An acceptor in a spherical valence band without spin–orbit coupling under uniaxial strain

The Luttinger parameters are γ₁ = 1 and γ₂ = γ₃ = −0.2. With spin-1 matrices J, in effective atomic units, H = 0.1p² + 0.6(p·J)² − J_z² − 1/r. Enclose E, the lowest level with F_z = L_z + J_z = 0 and even parity, in the 3D continuum.

Bounds are rounded outwards (lower ones down, upper ones up). Gaps and percentages come from the printed numbers.

The bands' inverse masses are 1.4 and 0.2. At p = 0 the states J_z = 1, 0, −1 have energies −1, 0 and −1, so the lowest edge is E₀ = −1. The kinetic energy is ½p·Gp for a 9×9 matrix G, whose symmetric choice has eigenvalues −1, 0.8 (×5) and 2 (×3). The momenta commute, so 0.6iε_abc J_c can be added to G_ab for free, which makes them 0.2 (×6) and 2.6 (×3).

The kinetic energy is at least 0.1p², and the sector's lowest Coulomb level has n = 1, so E ≥ −1/(2·0.2·1²) − 1 ≥ −3.5000. From above, the trial function e^(−λr) with nℓ, m, spin = 1s, 0, 0 has ⟨H⟩ = 0.5λ² − λ, and λ = 1 gives E ≤ −0.5.

To prove E ≥ ε, show that H − ε has no negative eigenvalue. For a share t of the kinetic energy, write H − ε = [t(p² + λ²)/2 − 1/r] + W. The bracket is diagonal in the Sturmians, which are Coulomb functions with the common exponent λ and ⟨1/r⟩ = 1. Its entries are tλn − 1, with n = radial nodes + ℓ + 1, so only the first few are negative. W is a sum of squares ‖Xψ‖². Projecting each Xψ on a few Sturmians can only lower it, and leaves a finite matrix (Bazley–Fox).

Take t = 0.19, λ = 3.5 and ε = −2.1638, so that W = ½p·(G − 0.19)p + diag(0.00005, 1.00005, 0.00005). Drop the last term, which is positive. Let c₁ to c₁₀ be ψ's coefficients on (nℓ, m, spin) = (1s, 0, 0), (2s, 0, 0), (3s, 0, 0), (3d, 1, −1), (3d, 0, 0), (3d, −1, 1), (4s, 0, 0), (4d, 1, −1), (4d, 0, 0), (4d, −1, 1). The bracket is nonnegative on all others, and on these it gives
  −0.335c₁² + 0.33c₂² + 0.995c₃² + 0.995c₄² + 0.995c₅² + 0.995c₆² + 1.66c₇² + 1.66c₈² + 1.66c₉² + 1.66c₁₀².
Projected on n ≤ 3, the term in p·(G − t)p adds
  1.276(c₁ + (√2/3)c₂ − (√3/3)c₃ − (40√2/81)c₄ + (80√6/243)c₅ − (40√2/81)c₆ − (1/3)c₇ − (40√3/243)c₈ + 0.3292c₉ − (40√3/243)c₁₀)²
  + 1.418(c₂ − (√2/2)c₇ − (20√6/81)c₈ + (40√2/81)c₉ − (20√6/81)c₁₀)²
  + 1.919(c₄ − 0.004681c₅ − 0.9809c₆ + (√6/6)c₈ − 0.001911c₉ − 0.4005c₁₀)²
  + 0.03133(c₅ − (20√3/61)c₆ + (√6/6)c₉ − (10√2/61)c₁₀)²
  + 0.06231(c₆ + (√6/6)c₁₀)²
  + 1.599(c₈ − 0.004681c₉ − 0.9809c₁₀)²
  + 0.02611(c₉ − (20√3/61)c₁₀)²
  + 0.05193(c₁₀)².
The sum has the diagonal 0.941, 2.03, 1.42, 3.54, 1.86, 3.54, 2.51, 4.20, 2.52, 4.20. Eliminating c₁₀ down to c₁ gives the pivots 4.20, 2.40, 3.45, 2.04, 3.25, 1.64, 2.41, 1.13, 0.926, 0.021. With no negative pivots, E ≥ −2.1638.

Now every square is projected on n ≤ N + 1 and ℓ ≤ max ℓ + 1. The upper bound is Rayleigh–Ritz's on n ≤ N, with its own λ, and both are checked in interval arithmetic.
N | max ℓ | functions | λ | t | lower | upper | gap/binding | seconds, given λ
1 | 0 | 1 | 2.8 | 0.196 | −1.78 | −0.50 | 3.7 | 0.09
2 | 1 | 2 | 2.4 | 0.198 | −1.59 | −0.50 | 3.2 | 0.1
3 | 2 | 6 | 2.2 | 0.19 | −1.49 | −1.257 | 0.68 | 0.1
5 | 4 | 17 | 2.2 | 0.164 | −1.400 | −1.327 | 0.21 | 0.1
7 | 5 | 31 | 2.2 | 0.15 | −1.371 | −1.3384 | 0.095 | 0.1
10 | 6 | 64 | 2.2 | 0.14 | −1.355 | −1.3424 | 0.037 | 0.1
14 | 7 | 104 | 2.2 | 0.14 | −1.3476 | −1.34325 | 0.013 | 0.2
20 | 8 | 200 | 2.2 | 0.14 | −1.3450 | −1.34347 | 0.0045 | 0.2
28 | 10 | 358 | 2.2 | 0.14 | −1.34405 | −1.34350 | 0.0016 | 0.5
40 | 13 | 634 | 2.2 | 0.14 | −1.34371 | −1.34351 | 5.8e-4 | 2
The binding energy obeys 0.34351 ≤ E₀ − E ≤ 0.34371, and relative gaps use its lower end. The earlier lower bounds fall short of the best upper one by 628% (heaviest mass) and 239% (the worked projection).

Keeping only the lowest angular momenta, at N = 20 and the same λ, with t searched afresh:
max ℓ | its weight in ψ at N = 40 (uncertified) | lower | upper
0 | 0.4206 | −1.48 | −0.49
2 | 0.5408 | −1.364 | −1.307
4 | 0.0369 | −1.3458 | −1.3418
6 | 0.0016 | −1.3450 | −1.34341

The best Ritz function's moments (uncertified), with the first trial's in brackets, are ⟨1/r⟩ ≈ 1.66 (1.00), ⟨r⟩ ≈ 1.09 (1.50), ⟨p²⟩ ≈ 7.56 (1.00) and ⟨J_z²⟩ ≈ 0.514 (0).

Other levels, bounded the same way:
sector | level | lower | upper | level − E ≥ | ≤
F_z = 1, even | 1 | −1.94148 | −1.94134 | −0.59797 | −0.59763
F_z = 1, odd | 1 | −1.15946 | −1.15945 | 0.18405 | 0.18426
F_z = 0, odd | 1 | −1.48811 | −1.48810 | −0.14460 | −0.14439

Varying the coefficient of J_z²:
coefficient of J_z² | E₀ | binding at least | at most
0 | 0 | 1.01225 | 1.01239
−0.5 | −0.5 | 0.63985 | 0.64008
−1 | −1 | 0.34351 | 0.34371
−2 | −2 | 0.12318 | 0.12339
−4 | −4 | 0.10599 | 0.10608